A particle in a wavy disc with the harmonics 4 and 5

A hard wall follows (0.8ρ cos t, ρ sin t), with ρ = 1 + 0.05 cos 4t + 0.1 cos 5t. Bound the lowest eigenvalue λ of the continuum −∇² inside.

Bounds, including those on the sums u and v, are rounded outwards (lower ones down, upper ones up). Percentages come from the printed bounds.

The area is 0.805π, so Faber–Krahn gives λ ≥ 7.184. In polar coordinates, these two sums solve −∇²ψ = k²ψ exactly, for k = 2.7 and 2.88:

u = J₀(2.7r) + 0.01 J₁(2.7r) cos θ − 0.26 J₂(2.7r) cos 2θ + 0.33 J₃(2.7r) cos 3θ + 0.92 J₄(2.7r) cos 4θ + 7.1 J₅(2.7r) cos 5θ
v = J₀(2.88r) − 0.07 J₁(2.88r) cos θ − 0.22 J₂(2.88r) cos 2θ + 0.33 J₃(2.88r) cos 3θ + 0.55 J₄(2.88r) cos 4θ + 4.8 J₅(2.88r) cos 5θ

Along the part of the wall that symmetry doesn't repeat, with each term rounded to three decimals and left out if that gives zero:

t | r, θ | u on the wall | v on the wall
0° | 0.920, 0.0° | −0.040 + 0.005 − 0.115 + 0.070 + 0.066 + 0.135 = 0.121 | −0.120 − 0.032 − 0.102 + 0.081 + 0.049 + 0.121 = −0.003
15° | 0.856, 18.5° | 0.049 + 0.005 − 0.086 + 0.034 + 0.014 − 0.004 = 0.012 | −0.032 − 0.034 − 0.077 + 0.039 + 0.011 − 0.004 = −0.097
30° | 0.759, 35.8° | 0.195 + 0.005 − 0.030 − 0.014 − 0.027 − 0.056 = 0.073 | 0.118 − 0.032 − 0.027 − 0.016 − 0.021 − 0.051 = −0.029
45° | 0.796, 51.3° | 0.138 + 0.004 + 0.022 − 0.046 − 0.037 − 0.016 = 0.065 | 0.059 − 0.024 + 0.020 − 0.053 − 0.027 − 0.015 = −0.040
60° | 0.978, 65.2° | −0.115 + 0.002 + 0.078 − 0.077 − 0.013 + 0.146 = 0.021 | −0.192 − 0.012 + 0.068 − 0.088 − 0.010 + 0.131 = −0.103
75° | 1.108, 77.9° | −0.257 + 0.001 + 0.115 − 0.060 + 0.080 + 0.263 = 0.142 | −0.318 − 0.004 + 0.097 − 0.067 + 0.058 + 0.232 = −0.002
90° | 1.050, 90.0° | −0.199 + 0.125 + 0.102 = 0.028 | −0.268 + 0.107 + 0.074 = −0.087
105° | 0.917, 102.1° | −0.037 − 0.001 + 0.105 + 0.041 + 0.044 − 0.115 = 0.037 | −0.116 + 0.007 + 0.093 + 0.047 + 0.032 − 0.104 = −0.041
120° | 0.882, 114.8° | 0.012 − 0.002 + 0.072 + 0.062 − 0.009 − 0.093 = 0.042 | −0.069 + 0.014 + 0.064 + 0.071 − 0.007 − 0.084 = −0.011
135° | 0.924, 128.7° | −0.046 − 0.003 + 0.025 + 0.064 − 0.061 + 0.032 = 0.011 | −0.125 + 0.020 + 0.022 + 0.073 − 0.045 + 0.028 = −0.027
150° | 0.907, 144.2° | −0.023 − 0.004 − 0.036 + 0.021 − 0.051 + 0.126 = 0.033 | −0.103 + 0.027 − 0.032 + 0.024 − 0.038 + 0.114 = −0.008
165° | 0.814, 161.5° | 0.111 − 0.005 − 0.082 − 0.030 + 0.012 + 0.003 = 0.009 | 0.031 + 0.035 − 0.074 − 0.035 + 0.009 + 0.003 = −0.031
180° | 0.760, 180.0° | 0.194 − 0.006 − 0.095 − 0.045 + 0.034 − 0.056 = 0.026 | 0.117 + 0.039 − 0.086 − 0.053 + 0.026 − 0.051 = −0.008

A fine grid with a bound on the second derivative proves u ≥ 0.0052 and v ≤ −0.0011 on the whole wall. As v(0) = 1, a nodal domain of v lies inside, so λ ≤ 2.88² = 8.2944. If u were negative somewhere inside, that nodal domain would have the level 2.7², and so by Faber–Krahn an area of at least 0.7933π. For r ≤ 0.15, |Jₘ(x)| ≤ (x/2)ᵐ/m! gives u ≥ J₀(0.405) − 0.008 > 0. The remaining area 0.7825π is too small. So u is positive, and by Barta λ ≥ 2.7² = 7.29. Linear programs for the coefficients, which must leave a margin for the gaps in the grid, give:

highest order | lower | upper | gap/upper | time
0 | 4.6 | 10.3 | 55% | 0.2 s
1 | 4.9 | 10.2 | 52% | 0.4 s
2 | 6.05 | 9.24 | 35% | 0.2 s
4 | 6.20 | 9.10 | 32% | 0.3 s
7 | 7.37 | 8.23 | 10% | 0.7 s
11 | 7.61 | 7.99 | 4.8% | 1.1 s
17 | 7.70 | 7.90 | 2.5% | 1.7 s

The best lower bound, 7.70, beats Faber–Krahn by 7.2%.